Bounds on ground-state correlations in the Kondo–Heisenberg model on the comb at n = 1

Spin-½ electrons move on an infinite one-dimensional lattice with sites A and B in each cell. Each site i also has a localized spin ½, labelled i′. Each cell's bonds, with the far end's cell offset in brackets, are of two types:
  α (backbone): A–A(1)
  β (teeth): A–B
Coordination numbers are 3 for A, and 1 for B.

  H = Σ_bonds [−t T_ij + J′ S_i′·S_j′] + Σ_sites J_K S_i·S_i′,

with T_ij = Σ_σ (c†_iσ c_jσ + h.c.), q_i = n_i − 1 and S_i the spin at i. Here t = 1, J′ = 2 and J_K = −2. There is n = 1 electron per site, and e is the ground-state energy per site. What can be proved about ⟨S(B0)·S(B0′)⟩ and ⟨T(A0,B0)⟩ and about other local means, in any ground state averaged over the translations and point symmetries of H? Sites are named by position, so B1 is site B of cell 1.

Bounds and proved ranges are rounded outwards (lower ends down, upper ends up). Percentages and ratios come from the printed numbers.

Averaging also over spin rotations and the particle–hole symmetry changes none of the means bounded here. The state's expectation values (moments) have the given density, and obey four more kinds of constraint. Minimizing and maximizing a mean over all symmetric moments that do so is a semidefinite program, whose dual certifies the range.

Positivity: ⟨O†O⟩ ≥ 0 for every O on one bond, and for all linear combinations of the following. Operators are taken from windows: those of radius 0 and 1, counted in bonds, around the sites A0 B0 A1 B1 A2 hold 5 and 8 sites. The largest supplies c_i; {b_i, S_i′ c_i}. That of radius 0 supplies S_i; {n_i, n_i², S_i S_i′}; c_i c_i; c†_i c_j; c_i c_j; q_i c_j; S_i c_j; c†_i c_j c_j; S_i S_j; c†_i c_j c_k. Here a pair i, j is a bond; a triple i, j, k is any three connected sites; b_iσ = (2n_i,−σ − 1)c_iσ. Adjoints and all spin components are included, and an index may be primed. These involve 781 moments and give e ≥ −2.2558.

Energy: a ground state lies below every trial state. Uncorrelated sites, filled at random so as to minimize just the on-site terms, have energy −0.5. A Fermi sea among frozen local spins (hardly any net spin) gives e ≤ −1.8477. Matrix-product states of bond dimension 16, 40 and 100 give e ≤ −2.1635, −2.1867 and −2.1930. So the moments' energy is held below −2.1930.

Stationarity: ⟨[H, O]⟩ = 0 for every number-conserving O. A search among O of low degree gave 24 independent equations with no new moments, raising the bound to −2.2530.

Stability: the state is a ground state of H − μN for some chemical potential μ, so ⟨O†[H − μN, O]⟩ ≥ 0. This is imposed for linear combinations of one-site operators from the window of radius 0. Particle–hole symmetry allows μ = 0, so they may add or remove particles. For Hermitian O it is the sum rule ⟨[O, [H, O]]⟩ ≥ 0:
  O = q(B0) gives ⟨T(A0,B0)⟩ ≥ 0;
  O = Sᶻ(B0) gives 0.25⟨T(A0,B0)⟩ + (4/3)⟨S(B0)·S(B0′)⟩ ≥ 0.

The table has the proved ranges as constraints are added, and then as some are weakened again.
constraints | ⟨S(B0)·S(B0′)⟩ | ⟨T(A0,B0)⟩ | seconds
single bonds and energy | −0.470 to 0.250 | −0.898 to 2.000 | <0.1
positivity and energy | 0.048 to 0.199 | 1.036 to 1.832 | 2
+ stationarity | 0.063 to 0.178 | 1.185 to 1.699 | 2
+ stability | 0.065 to 0.178 | 1.185 to 1.697 | 3
all four, with the mean-field ceiling −1.8477 | 0.045 to 0.217 | 0.744 to 1.719 | 3
no energy ceiling | 0.045 to 0.219 | 0.696 to 1.720 | 3
no energy ceiling and no stability | −0.718 to 0.250 | −1.776 to 1.777 | 2
For ⟨S(B0)·S(B0′)⟩, stationarity narrows the range by 24%, and stability then narrows it by 1.7%. With no ceiling it is 1.5 times as wide, and there stability cuts 82% of the range. For ⟨T(A0,B0)⟩, stationarity narrows the range by 35%. With no ceiling it is 2.0 times as wide, and there stability cuts 71% of the range.

With all constraints, and P_ij = c†_i↑ c†_i↓ c_j↓ c_j↑ + h.c., the proved ranges are these, beside uncertified values.
mean | bonds apart | proved range | best trial state | mean field
⟨q(B0)²⟩ | 0 | 0.230 to 0.540 | 0.400 | 0.329
⟨q(A0)²⟩ | 0 | 0.400 to 0.514 | 0.451 | 0.437
⟨T(A0,B0)⟩ | 1 | 1.185 to 1.697 | 1.585 | 1.421
⟨T(A0,A1)⟩ | 1 | 0.603 to 0.972 | 0.744 | 0.805
⟨S(B0)·S(B0′)⟩ | 0 | 0.065 to 0.178 | 0.117 | 0.146
⟨S(A0)·S(A0′)⟩ | 0 | 0.044 to 0.116 | 0.086 | 0.089
⟨S(A0′)·S(B0′)⟩ | 1 | −0.672 to −0.365 | −0.595 | −0.250
⟨S(A0′)·S(A1′)⟩ | 1 | −0.443 to −0.142 | −0.230 | −0.250
⟨S(A0)·S(B0)⟩ | 1 | −0.314 to −0.173 | −0.279 | −0.241
⟨S(A0)·S(A1)⟩ | 1 | −0.161 to −0.016 | −0.066 | −0.092
⟨S(A0′)·S(B1′)⟩ | 2 | 0.055 to 0.250 | 0.169 | 0.250
⟨q(A0) q(B0)⟩ | 1 | −0.366 to −0.142 | −0.296 | −0.252
⟨q(A0) q(A1)⟩ | 1 | −0.181 to 0.007 | −0.069 | −0.081
⟨q(A0) q(A2)⟩ | 2 | −0.249 to 0.243 | −0.001 | −0.001
⟨P(A0,B0)⟩ | 1 | 0.146 to 0.358 | 0.296 | 0.252
⟨P(A0,A1)⟩ | 1 | −0.008 to 0.172 | 0.069 | 0.081

The sign of the spin correlation is antiferromagnetic for ⟨S(A0′)·S(B0′)⟩, ⟨S(A0′)·S(A1′)⟩, ⟨S(A0)·S(B0)⟩ and ⟨S(A0)·S(A1)⟩, and ferromagnetic for ⟨S(B0)·S(B0′)⟩, ⟨S(A0)·S(A0′)⟩ and ⟨S(A0′)·S(B1′)⟩. The ranges prove, for instance, ⟨T(A0,B0)⟩ > ⟨T(A0,A1)⟩, ⟨S(A0)·S(B0)⟩ > ⟨S(A0′)·S(B0′)⟩, ⟨S(A0)·S(A1)⟩ > ⟨S(A0′)·S(B0′)⟩ and ⟨S(A0)·S(A1)⟩ > ⟨S(A0)·S(B0)⟩. They exclude the mean-field value of ⟨S(A0′)·S(B0′)⟩. The energy itself is known to 3.5% of the 1.6930 gained over the uncorrelated sites: −2.2530 ≤ e ≤ −2.1930.